Gap at charge neutrality of a Dirac cone in a centred rectangular superlattice with plane group cm

In the infinite plane, H = σ·p + U + mσz with p = −i∇ and

U = 0.3 C₂
m = 0.2 + 0.8 C₁
C₁ = cos x sin y
C₂ = sin 2y

The coordinates are the phases of the reciprocal basis vectors b₁ and b₂, the second anticlockwise of the first, and energies are in units of ħ|b₁| times the cone's velocity. Reciprocal vectors G = (h, j) have integer entries with h + j even, and |G|² = h² + 0.75j². Number the bands in order as …, −1, 1, …, continuing from the bare cones. Bound Δ = min E₁(k) − max E₋₁(k). Γ is the point k = 0.

Bounds, including those on ‖W‖ and |k| below, are rounded outwards (lower ones down, upper ones up). Percentages and bounds on Δ come from the printed numbers.

Subdivision bounds the two entries of W = U + mσz: −0.76 ≤ 0.2 + 0.8 C₁ + 0.3 C₂ ≤ 1.16 and −1.16 ≤ −0.2 − 0.8 C₁ + 0.3 C₂ ≤ 0.76. So ‖W‖ ≤ 1.16.

H has no lowest level, so a truncated matrix A gives no bound by itself. In the window |E| < 0.85, and for |k| ≤ 0.875, an omitted wave keeps a margin d = |G| − 0.875 − 1.16 − 0.85. If every d is positive, the omitted block of H − E has an inverse between ±1/d, even while W is being switched on. So by the Schur complement, with N states kept, bands −1 and 1 lie between levels N/2 and N/2 + 1 of A − R and the same levels of A + R, where R = Σ W|p⟩⟨p|W/d over the omitted states. A bound counts only if it falls inside the window. Where a coarse search puts the edges:

states | least d | E₋₁ at (0, 0), in A | certified | E₁ at (0, 0), in A | certified
18 | (√7 − 0.875) − 2.01 ≈ −0.24 | −0.1648 | no bound | 0.1648 | no bound
46 | (√15.75 − 0.875) − 2.01 ≈ 1.08 | −0.16511 | [−0.16514, −0.16507] | 0.16511 | [0.16507, 0.16514]

In A, E₋₁ is too high with 18 states, and E₁ is too low with 18 states. The lattice's symmetries, with the spin turned to match and time reversed for each reflection, leave 1/2 of the zone, a quadrilateral with corners (7/8, 0), (1/8, 1), (−1/8, 1) and (−7/8, 0).

k | bare cones | E₋₁ | E₁
(0, 0) | 0, 0 | [−0.166, −0.165] | [0.165, 0.166]
(1/2, 1/2) | −0.66, 0.66 | [−0.504, −0.502] | [0.502, 0.504]
(0, 1) | −0.87, 0.87 | [−0.737, −0.736] | [0.736, 0.737]
(7/8, 0) | −0.88, 0.88 | [−0.714, −0.713] | [0.713, 0.714]
(1/8, 1) | −0.88, 0.88 | [−0.696, −0.694] | [0.694, 0.696]

A is affine in k. On a triangle, the top Ritz value of A + R in the centre's states up to band −1 is convex, and so greatest at a corner. Six triangles give E₋₁ ≤ −0.067:

corners | top Ritz value there
(−7/16, 0), (−1/2, 1/2), (−7/8, 0) | −0.397, −0.436, −0.660
(−1/16, 1/2), (−1/8, 1), (−1/2, 1/2) | −0.419, −0.678, −0.437
(0, 0), (−1/2, 1/2), (−7/16, 0) | −0.071, −0.475, −0.374
(0, 0), (−1/16, 1/2), (−1/2, 1/2) | −0.072, −0.397, −0.474
(7/8, 0), (−1/8, 1), (0, 0) | −0.406, −0.497, −0.067
(7/8, 0), (1/8, 1), (−1/8, 1) | −0.214, −0.646, −0.635

For E₁, add to A − R a large multiple of the projector on the centre's states up to band −1. By its rank, the least eigenvalue is still at most the level that bounds E₁. That is concave, and so least at a corner. Six triangles give E₁ ≥ 0.066:

corners | least eigenvalue there
(−7/16, 0), (−1/2, 1/2), (−7/8, 0) | 0.396, 0.435, 0.659
(−1/16, 1/2), (−1/8, 1), (−1/2, 1/2) | 0.419, 0.677, 0.436
(0, 0), (−1/2, 1/2), (−7/16, 0) | 0.071, 0.474, 0.374
(0, 0), (−1/16, 1/2), (−1/2, 1/2) | 0.071, 0.397, 0.474
(7/8, 0), (−1/8, 1), (0, 0) | 0.401, 0.492, 0.066
(7/8, 0), (1/8, 1), (−1/8, 1) | 0.208, 0.645, 0.633

Conversely, E₋₁ ≥ −0.16514 at Γ and E₁ ≤ 0.16514 there too, so Δ ≤ 0.33028. The slack is the distance to that, as a share of its size. Now bisect the worst cell repeatedly, each half keeping its parent's bound if that is better.

triangles | max E₋₁ ≤ | min E₁ ≥ | Δ ≥ | slack | time
6 + 6 | −0.067 | 0.066 | 0.133 | 60% | 87 ms
24 + 24 | −0.141 | 0.141 | 0.282 | 15% | 0.3 s
100 + 100 | −0.16506 | 0.16506 | 0.33012 | 0.048% | 1.2 s

So 0.33012 ≤ Δ ≤ 0.33028. Discarding the cells whose bounds rule them out puts the maximum within 0.014 of Γ and the minimum within 0.014 of Γ, up to symmetry.